Rotational levels of ²⁴Mg³¹P⁺ up to J = 80

For the ³Σ⁻ state of ²⁴Mg³¹P⁺, with electron spin ignored, let ρ = r/(2.477 Å) > 0 be the scaled bond length and z = 1 − 1/ρ. At rotational quantum number J, in cm⁻¹,

H_J = 0.2033(−d²/dρ² + J(J + 1)/ρ²) + V, V = 142200z² − 194000z³ − 235000z⁴ − 104000z⁵ + 5100000z⁶.

The constant B = 0.2033 belongs to the reduced mass 13.518 u. V was fitted to CCSD(T)/def2-TZVPP energies from 2.17 to 2.96 Å (rms error 2 cm⁻¹ about its unrounded minimum) and made to keep a single well outside that range; the rounded numbers define H_J.

Bound the lowest eigenvalue E(J) for J ≤ 80, and the rotational constant B₀ = 0.2033⟨1/ρ²⟩ of the J = 0 state. All claims are about this model, not about experiment.

Bounds, including the coefficients of linear ones, the range of B₀'s percentage change and any figure marked "at least", are rounded outwards (lower ones down, upper ones up). Gaps and percentages come from the printed numbers.

By Sturm's theorem V ≥ 97620(z − 0.00044)² − 0.07 for all z < 1. The right side is Kratzer's potential, 97620/ρ² − 195154.1/ρ + 97534.04. Its 1/ρ² term joins the centrifugal one, leaving a Coulomb problem at any J. With g = 97620/0.2033 = 480177.078 and n = ½ + √(g + (J + ½)²),

E(J) ≥ 97620·0.99956²·(1 − g/n²) − 0.07.

At J = 0, n = 693.448287 and E ≥ 140.5; at J = 80, n = 698.108291 and E ≥ 1436.4. The curve 97000z², also under V and with its own g = 477127.398, gives a lower bound β on the next level when n is raised by 1.

Trial functions ρ^p exp(−bρ) have rational moments. For J = 0 take p = 832 and b = 830, so that (1664 − k)⟨zᵏ⁺¹⟩ = (4 − 2k)⟨zᵏ⟩ + k⟨zᵏ⁻¹⟩ and ⟨z⟩ = 0.00240, ⟨z²⟩ = 0.00060421, ⟨z³⟩ = 2.89×10⁻⁶, ⟨z⁴⟩ = 1.09×10⁻⁶, ⟨z⁵⟩ = 4.35×10⁻⁹ and ⟨z⁶⟩ = 3.26×10⁻⁹. The kinetic energy is 0.2033·830²/1663 = 84.217 and ⟨V⟩ = 85.919 − 0.561 − 0.256 − 0.0005 + 0.017. The sum ε, rounded up below, is an upper bound, and with the variance σ² Temple's lower bound is ε − σ²/(β − ε).

J | Kratzer's bound | p | b | ε | σ² | β | Temple's bound
0 | 140.5 | 832 | 830 | 169.34 | 49.7 | 419.9 | 169.13
20 | 225.6 | 832.5 | 830 | 254.31 | 49.2 | 504.7 | 254.10
40 | 471.8 | 830 | 826 | 500.54 | 49.8 | 750 | 500.33
60 | 876.7 | 826.4 | 820 | 906.32 | 50.6 | 1153.5 | 906.10
80 | 1436.4 | 819.75 | 810 | 1468.77 | 52.4 | 1711.2 | 1468.54

At J = 80 the gap between the bounds, relative to the rotational energy 1299, is 2.5% with Kratzer's curve (200 ms) and 0.018% with Temple's (60 ms, given β). Mixing in the powers ρ^(p−2) to ρ^(p+2) gives [1468.70925, 1468.70944], or 1.5×10⁻⁵% (3 ms, given β, p and b), and with ρ^(p−4) to ρ^(p+4) the gap is 7.7×10⁻⁸% (7 ms). Those nine functions give 169.287024 ≤ E(0) ≤ 169.287025, 254.257035 ≤ E(20) ≤ 254.257036, 500.488283 ≤ E(40) ≤ 500.488284, 906.260240 ≤ E(60) ≤ 906.260241 and 1468.709409 ≤ E(80) ≤ 1468.709410.

H_J is linear in λ = J(J + 1), so E is a minimum of linear functions and concave in λ. It lies above the chord from λ = 0 to 6480, and below the line given by the J = 0 trial function, whose ⟨1/ρ²⟩ is 1660²/(1664·1663). For all 81 values of J at once,

169.287 + 0.200528λ ≤ E(J) ≤ 169.34 + 0.202446λ.

At J = 40 (λ = 1640) this reads 498.15292 ≤ E ≤ 501.35144. The chord loses 2.3 there, against 29 for Kratzer's curve.

B₀ is the slope at λ = 0, so it lies between the slopes of the chords on either side. The operator is just as well defined for the unphysical λ = ±¼. Thirteen functions give E ≥ 169.236416391 at λ = −¼, E ≤ 169.287024543 at 0 and E ≥ 169.337632656 at ¼, so 0.20243245 ≤ B₀ ≤ 0.20243261. Zero-point motion thus changes the rotational constant of ²⁴Mg³¹P⁺ by −0.4268% to −0.4266%. Dunham's first-order estimate, with ω = 2√(0.2033·142200) and a₁ = −194000/142200 − 2, is B + 3B²(1 + a₁)/ω = 0.20243792, too high by at least 5.3×10⁻⁶.

Concavity also makes the rigid rotor E(0) + B₀λ an upper bound. Its certified excess, beside the usual centrifugal estimate (0.2033²/142200)λ², is:

J | excess | estimate
20 | [0.051617, 0.051687] | 0.051271
40 | [0.78795, 0.78823] | 0.78174
60 | [3.92955, 3.93014] | 3.8935
80 | [12.3398, 12.3410] | 12.205

At J = 80 the estimate is too low by at least 0.13.

Gaps and ratios use the printed bounds unless stated. Intermediate decimals and uncertified values are each rounded from full precision.